Three different atoms in a one-dimensional trap

Atoms A, B and C of masses 3, 1 and 6 move on a continuous line, each in a harmonic trap with ħ = ω = 1. Pairs repel by gδ(x − x′), with g(AB) = 0, g(AC) = 10 and g(BC) = 10. E is the lowest level of even parity of the internal motion, without the centre of mass's ½.

Bounds are rounded outwards (lower ones down, upper ones up). Gaps come from the printed numbers.

In mass-scaled coordinates this is a plane oscillator, where a pair of reduced mass μ makes a δ line of strength γ = g√μ: 10√2 = 14.142 for AC and 10√(6/7) = 9.2582 for BC. Each ordering fills a wedge of angle φ, with cos²φ = (3/4) × 2/3² = 1/6 (65.91°) for BAC, cos²φ = (3/4) × (6/7)/1² = 9/14 (36.70°) for ABC and cos²φ = 2 × (6/7)/6² = 1/21 (77.40°) for ACB. Free levels are 1, 3, 3, 3, 5, 5, 5, 5, …, and hard cores on all three pairs give 1 + 180°/77.40° in ACB, so 1 ≤ E ≤ 3.326.

In the free state with (0, 0) quanta along and across AB, √π V = 14.142 + 9.2582 ≈ 23.400, so first order estimates 1 + 23.400/√π = 14.202, beyond even the hard-core value.

Weinstein weakens each line by letting it act on only n Hermite modes. With G their free resolvent, each negative eigenvalue of 1/γ + G(ε) is a level lifted above ε. Take ε = 2.34 and the mode exp(−x²/2), which leaves 1.84 for the motion across. On one line G = Γ(−0.67)/2Γ(−0.17) = 0.3034. Between lines √π G = Σⱼ C(2j, j) 4⁻ʲ cos²ʲφ/(2j + 1 − ε):
AC and BC: −1/1.34 + (1/42)/0.66 + (1/1176)/2.66 + 3.37×10⁻⁵/4.66 + 1.41×10⁻⁶/6.66 + …, so the whole series gives G = −0.4005.
On AC and BC, 1/γ + G = [[0.0707 + 0.3034, −0.4005], [−0.4005, 0.1080 + 0.3034]], with eigenvalues −0.0082 and 0.794. Of one free level under 2.34, none can stay, so E ≥ 2.34. At 2.39, [[0.427, −0.384], [−0.384, 0.464]] lifts zero of one, too few.

Rayleigh–Ritz with polynomials in each wedge's polar coordinates gives upper bounds. Gaps are relative to the shift from 1, about 1.66.
n | trial functions | lower | upper | gap | time
1 | 7 | 2.34 | 2.86 | 31% | 60 ms
2 | 19 | 2.624 | 2.658 | 2.0% | 40 ms
4 | 61 | 2.6498 | 2.6552 | 0.33% | 40 ms
8 | 127 | 2.6538 | 2.6552 | 0.084% | 60 ms
16 | 271 | 2.65475 | 2.65511 | 0.022% | 0.13 s
32 | 433 | 2.65500 | 2.65511 | 0.0066% | 0.24 s
So 2.65500 ≤ E ≤ 2.65511. Eight modes give 1.883 without AC (whose trial ⟨V⟩ is 0.045) and 1.922 without BC (whose trial ⟨V⟩ is 0.065).

The same methods enclose the other low levels of this symmetry.
level | free | bounds (lower at n = 8) | all cores hard
second | 3 | [3.22406, 3.22429] | 1 + 180°/65.91° ≈ 3.731 in BAC
third | 3 | [4.396763, 4.396772] | 3 + 180°/77.40° ≈ 5.326 in ACB
fourth | 3 | [4.6199, 4.6241] | 1 + 360°/77.40° ≈ 5.651 in ACB
fifth | 5 | [5.20552, 5.20626] | 3 + 180°/65.91° ≈ 5.731 in BAC
sixth | 5 | [5.508865, 5.508868] | 1 + 180°/36.70° ≈ 5.905 in ABC

Scaling all couplings:
g(AC), g(BC) | lower at n = 16 | upper
1, 1 | 1.85074 | 1.85090
5, 5 | 2.53829 | 2.53870
20, 20 | 2.70746 | 2.70778
100, 100 | 2.74527 | 2.74556